Ground-state bootstrap of four planar rotors with antiferromagnetic coupling

The angles φⱼ have period 2π, and nⱼ = −i ∂/∂φⱼ has no cut-off. H = n₁² + n₂² + n₃² + n₄² + V, with
  V = 4 cos(φ₁ − φ₄) + 4 cos(φ₂ − φ₄) + 4 cos(φ₃ − φ₄) + cos 2φ₄.
Bound the ground energy E₀ on both sides.

Bounds are rounded outwards (lower ones down, upper ones up). Gaps and growth factors come from the printed numbers.

The ground state is invariant under (φ₁, φ₂, φ₃, φ₄) → (−φ₁, −φ₂, −φ₃, −φ₄), (φ₁, φ₂, φ₃, φ₄) → (φ₁ + π, φ₂ + π, φ₃ + π, φ₄ + π), (φ₂, φ₃) → (φ₃, φ₂) and (φ₁, φ₂) → (φ₂, φ₁). For an angle θ, write i[H, θ] = 2κm with [θ, m] = i, and V′ = i[m, V]. The stationarity of m sin tθ is the recursion 2κt⟨m cos tθ m⟩ = ⟨V′ sin tθ⟩ − ½κt³⟨cos tθ⟩. For instance, at t = 1:
  θ = φ₁ − φ₄: κ = 2, m = 0.5n₁ − 0.5n₄, V′ = −4 sin(φ₁ − φ₄) − 2 sin(φ₂ − φ₄) − 2 sin(φ₃ − φ₄) + sin 2φ₄
    ⟨m cos θ m⟩ = −0.5 − 0.125⟨cos(φ₁ + φ₄)⟩ − 0.25⟨cos(φ₁ − φ₄)⟩ − 0.25⟨cos(φ₁ − φ₃)⟩ − 0.25⟨cos(φ₁ − φ₂)⟩ + 0.5⟨cos(2φ₁ − 2φ₄)⟩ + 0.25⟨cos(φ₁ + φ₂ − 2φ₄)⟩ + 0.25⟨cos(φ₁ + φ₃ − 2φ₄)⟩ + 0.125⟨cos(φ₁ − 3φ₄)⟩
  θ = 2φ₄: κ = 4, m = 0.5n₄, V′ = 2 sin(φ₁ − φ₄) + 2 sin(φ₂ − φ₄) + 2 sin(φ₃ − φ₄) − sin 2φ₄
    ⟨m cos θ m⟩ = (−1 − 2⟨cos(φ₁ + φ₄)⟩ − 2⟨cos(φ₂ + φ₄)⟩ − 2⟨cos(φ₃ + φ₄)⟩ − 4⟨cos 2φ₄⟩ + 2⟨cos(φ₁ − 3φ₄)⟩ + 2⟨cos(φ₂ − 3φ₄)⟩ + 2⟨cos(φ₃ − 3φ₄)⟩ + ⟨cos 4φ₄⟩)/16

For a real periodic F, H is the local energy ε = (H exp F)/exp F plus a positive form in the operators ∂ⱼ − ∂ⱼF. Take
  F = −0.67 cos(φ₁ − φ₄) − 0.67 cos(φ₂ − φ₄) − 0.67 cos(φ₃ − φ₄) − 0.09 cos 2φ₄
  ∂₁F = 0.67 sin(φ₁ − φ₄)
  ∂₂F = 0.67 sin(φ₂ − φ₄)
  ∂₃F = 0.67 sin(φ₃ − φ₄)
  ∂₄F = −0.67 sin(φ₁ − φ₄) − 0.67 sin(φ₂ − φ₄) − 0.67 sin(φ₃ − φ₄) + 0.18 sin 2φ₄
  ε = −1.3629 − 0.1206 cos(φ₁ + φ₄) + 2.66 cos(φ₁ − φ₄) − 0.4489 cos(φ₁ − φ₃) − 0.4489 cos(φ₁ − φ₂) − 0.1206 cos(φ₂ + φ₄) + 2.66 cos(φ₂ − φ₄) − 0.4489 cos(φ₂ − φ₃) − 0.1206 cos(φ₃ + φ₄) + 2.66 cos(φ₃ − φ₄) + 0.64 cos 2φ₄ + 0.4489 cos(2φ₁ − 2φ₄) + 0.4489 cos(φ₁ + φ₂ − 2φ₄) + 0.4489 cos(φ₁ + φ₃ − 2φ₄) + 0.1206 cos(φ₁ − 3φ₄) + 0.4489 cos(2φ₂ − 2φ₄) + 0.4489 cos(φ₂ + φ₃ − 2φ₄) + 0.1206 cos(φ₂ − 3φ₄) + 0.4489 cos(2φ₃ − 2φ₄) + 0.1206 cos(φ₃ − 3φ₄) + 0.0162 cos 4φ₄
A sum of squares proves ε ≥ −9.2, so E₀ ≥ −9.2.

At level L, an operator O combines products of up to L of V's exponentials, and of up to L − 1 with one nⱼ. Every state has ⟨O†O⟩ ≥ 0, and the ground state is stationary and has ⟨O†[H, O]⟩ ≥ 0 too. The least and greatest ⟨H⟩ that they allow bound E₀, by exactly checked semidefinite duals. The gap is from the lower bound to the best trial energy, relative to the zero-point energy, E₀ − min V ≈ 6.04.

L | operators | lower, from ⟨O†O⟩ alone | lower | upper | gap | seconds
1 | 13 | −7.70 | −7.53 | none | 0.095 | 0.2
2 | 77 | −7.033 | −6.995 | −3.36 | 0.0061 | 3

Trial states give E₀ ≤ −6.44 (a product state) and E₀ ≤ −6.958 (all |nⱼ| ≤ 6). With constraints left out at level 2:

restriction | lower | distance from the best trial energy grows by
no exponential multiplies an nⱼ | −7.12 | ×4.4
⟨O†[H, O]⟩ ≥ 0 only at level 1, stationarity kept | −7.028 | ×1.9
no product of two exponentials | −7.07 | ×3.0
no new operator uses φ₁ − φ₄, φ₂ − φ₄ or φ₃ − φ₄ | −7.41 | ×12
no new operator uses 2φ₄ | −7.08 | ×3.3

The constraints bound other means too. The last two columns are uncertified.

mean of | certified at level 2, with ⟨H⟩ ≤ the trial energy | an optimum of ⟨O†O⟩ ≥ 0 at level 1 | product state
cos(φ₁ − φ₄) | [−0.772, −0.757] | −0.77 | −0.73
cos 2φ₄ | [−0.52, −0.36] | −0.54 | −0.66
n₁² | [0.511, 0.568] | 0.43 | 0.60
n₁n₂ | [−0.088, −0.049] | −0.051 | 0 within 10⁻⁴
n₄² | [1.019, 1.115] | 0.80 | 1.19

Second-order perturbation theory gives −12.13, which is provably too low. The harmonic approximation min V + ½Σω, with min V ≈ −13 and ω ≈ 1.29, 2.83, 2.83, 6.19, gives −6.43, which is provably too high.